The spin of five strongly repelling electrons on a nine-dot piece of the triangular lattice

The dots, with one orbital each, lie on a triangular grid:

 1   2   3       4
       5   6   7   8
                 9

The 12 nearest-neighbour bonds are 1–2–3, 5–6–7–8–9, 2–5, 3–5, 3–6, 4–7, 4–8 and 7–9. The Hamiltonian is H = −t Σ hᵢⱼ + U Σ nᵢ↑nᵢ↓, where hᵢⱼ = Σσ (c†ᵢσ cⱼσ + h.c.) hops along a bond. Here t = 1, so energies are in units of t.

This finite Hubbard model holds five electrons, and E(S) is its lowest energy with total spin S. Which spin does the ground state have at large U, and from which U on can that be proved?

Each U that suffices for the proof is rounded up, as are bounds marked ≤. Ratios come from the printed numbers.

The one-electron levels are −2.896391, −2.428755, −0.766289, 0, 0.291393, 1, 1.212563, 1.534271 and 2.053209. The fully polarized state fills the lowest five, for an energy of −5.8000 at any U. Let T be the hopping, P project on states with no doubly occupied dot, and Q = 1 − P. At U = ∞ only PTP is left.

S | multiplets in P | in Q | lowest of T | lowest of PTP
1/2 | 630 | 1260 | −11.4166 | −7.2605
3/2 | 504 | 504 | −8.9878 | −6.5347
5/2 | 126 | 0 | −5.8000 | −5.8000

The doublet wins at U = ∞, and since that state feels no repulsion, its energy E* ≈ −7.2605 is an upper bound at every U. For another spin, let γ be the height of PTP above E*, and κ the depth of T below E*, so that Q(H − E*)Q ≥ U − κ. With B = QTP, the Schur complement shows that this spin lies above E* once U > κ + ‖B(PTP − E*)⁻¹B†‖, and more crudely once U > κ + ‖B‖²/γ. For S = 3/2 the crude value is about 1.7273 + 13.45/0.7258. Keeping all of QHQ gives the exact U at which the spin passes E*. Each value is rounded up and verified (0.8 s in all), and covers every larger U. S = 5/2 has no states in Q, and stays above E*.

S | κ | γ | ‖B‖² | U that suffices: crude | with the resolvent | with all of QHQ
3/2 | 1.7273 | 0.7258 | 13.45 | 20.3 | 16.3 | 11.2

So the ground state is a doublet for every U ≥ 11.2. The crude test asks for 1.81 times that, and the resolvent for 1.46 times. The doublet's own energy is lower at finite U, and an upper bound found at one U holds for all smaller U. Using it in place of E* extends the proof a step at a time.

from U | E(1/2) ≤ | first other spin to reach it | proved down to U
11.2 | −8.5448 | 3/2 | 1.26
1.26 | −10.6991 | none | 0

Together these prove S = 1/2 for all U ≥ 0. Uncertified values of E(S) − E*, for the spins that depend on U, are:

U | S = 1/2 | S = 3/2
0.5 | −3.848 | −1.536
1 | −3.571 | −1.364
2 | −3.101 | −1.075
5 | −2.163 | −0.511
10 | −1.397 | −0.062
20 | −0.802 | 0.278
50 | −0.347 | 0.533

Other electron numbers N < 9 go the same way, where no spin has over 2600 multiplets.

N | E* | other S | κ | γ | ‖B‖² | U with the resolvent | with all of QHQ
2 | −5.3495 (S = 0) | 1 | −0.0244 | 0.0244 | 0.00 | 0 | 0
3 | −6.5481 (S = 1/2) | 3/2 | −0.4567 | 0.4567 | 0.00 | 0 | 0
4 | −7.3324 (S = 0) | 1 | 1.6554 | 0.3745 | 13.21 | 26.6 | 21.1
4 | the same | 2 | −1.2410 | 1.2410 | 0.00 | 0 | 0